Local energies for the quantum Fredrickson–Andersen model on a trigonal bipyramid

The bonds ⟨ij⟩ are 1–2, 1–3, 1–4, 1–5, 2–3, 2–4, 2–5, 3–4, 3–5. Each site is 0 or 1 (excited, at energy δ), and at least one is excited. A site flips with amplitude −g times its number of excited neighbours. Enclose the lowest eigenvalue E₀ for
  g = 3; δ = 4 on sites 4, 5 and 2 elsewhere

Bounds are rounded outwards (lower ones down, upper ones up). Percentages come from the rounded numbers as printed.

No off-diagonal element is positive, so by Perron–Frobenius some ground state is nonnegative and has every symmetry. Up to the site permutations (1 2 3), (1 2) and (4 5), the amplitudes (with their weights) are ψ₁ on 10000 (3), ψ₂ on 00010 (2), ψ₃ on 11000 (3), ψ₄ on 10010 (6), ψ₅ on 00011 (1), ψ₆ on 11100 (1), ψ₇ on 11010 (6), ψ₈ on 10011 (3), ψ₉ on 11110 (2), ψ₁₀ on 11011 (3), ψ₁₁ on 11111 (1). The weight w counts the configurations that share an amplitude. H is symmetric for the squared norm Σ wψ², and ⟨H⟩ = Σ wψ(Hψ)/Σ wψ². On the amplitudes, H acts as
  (Hψ)₁ = 2ψ₁ − 6ψ₃ − 6ψ₄
  (Hψ)₂ = 4ψ₂ − 9ψ₄
  (Hψ)₃ = −6ψ₁ + 4ψ₃ − 6ψ₆ − 12ψ₇
  (Hψ)₄ = −3ψ₁ − 3ψ₂ + 6ψ₄ − 12ψ₇ − 3ψ₈
  (Hψ)₅ = 8ψ₅ − 18ψ₈
  (Hψ)₆ = −18ψ₃ + 6ψ₆ − 18ψ₉
  (Hψ)₇ = −6ψ₃ − 12ψ₄ + 8ψ₇ − 9ψ₉ − 6ψ₁₀
  (Hψ)₈ = −6ψ₄ − 6ψ₅ + 10ψ₈ − 18ψ₁₀
  (Hψ)₉ = −9ψ₆ − 27ψ₇ + 10ψ₉ − 9ψ₁₁
  (Hψ)₁₀ = −12ψ₇ − 18ψ₈ + 12ψ₁₀ − 12ψ₁₁
  (Hψ)₁₁ = −18ψ₉ − 36ψ₁₀ + 14ψ₁₁
The row sums are −10, −5, −20, −15, −10, −30, −25, −20, −35, −30, −40, so E₀ ≥ −40 (Gershgorin).

For any positive ψ, the lowest level is a weighted average of the entry-by-entry ratios Hψ/ψ, as the overlap of ψ with that nonnegative ground state shows. So the least ratio is a lower bound (Barta), while ⟨H⟩ is an upper bound. ψ = (1, 1, 2, 2, 2, 4, 3, 3, 5, 4, 6) gives Hψ = (−22, −14, −58, −39, −38, −102, −81, −66, −121, −114, −150), with ratios −22, −14, −29, −19.5, −19, −25.5, −27, −22, −24.2, −28.5, −25. The least gives E₀ ≥ −29, and ⟨H⟩ = (−66 − 28 − 348 − 468 − 76 − 408 − 1458 − 594 − 1210 − 1368 − 900)/(3 + 2 + 12 + 24 + 4 + 16 + 54 + 27 + 50 + 48 + 36) = −577/23 ≤ −25.0869.

ψ = (2, 2, 5, 4, 4, 9, 7, 7, 11, 10, 14) gives Hψ = (−50, −28, −130, −93, −94, −234, −181, −158, −286, −258, −362), with ratios of about −25, −14, −26, −23.25, −23.5, −26, −25.86, −22.57, −26, −25.8, −25.86. The least gives E₀ ≥ −26, and ⟨H⟩ = (−300 − 112 − 1950 − 2232 − 376 − 2106 − 7602 − 3318 − 6292 − 7740 − 5068)/(12 + 8 + 75 + 96 + 16 + 81 + 294 + 147 + 242 + 300 + 196) ≤ −25.2869.

Hence −26 ≤ E₀ ≤ −25.2869, a gap of 2.6% of the trial energy's depth below the best unsymmetrized configuration (at 2). Numerically (uncertified) E₀ ≈ −25.3750, so the lower bound has 88% of the slack.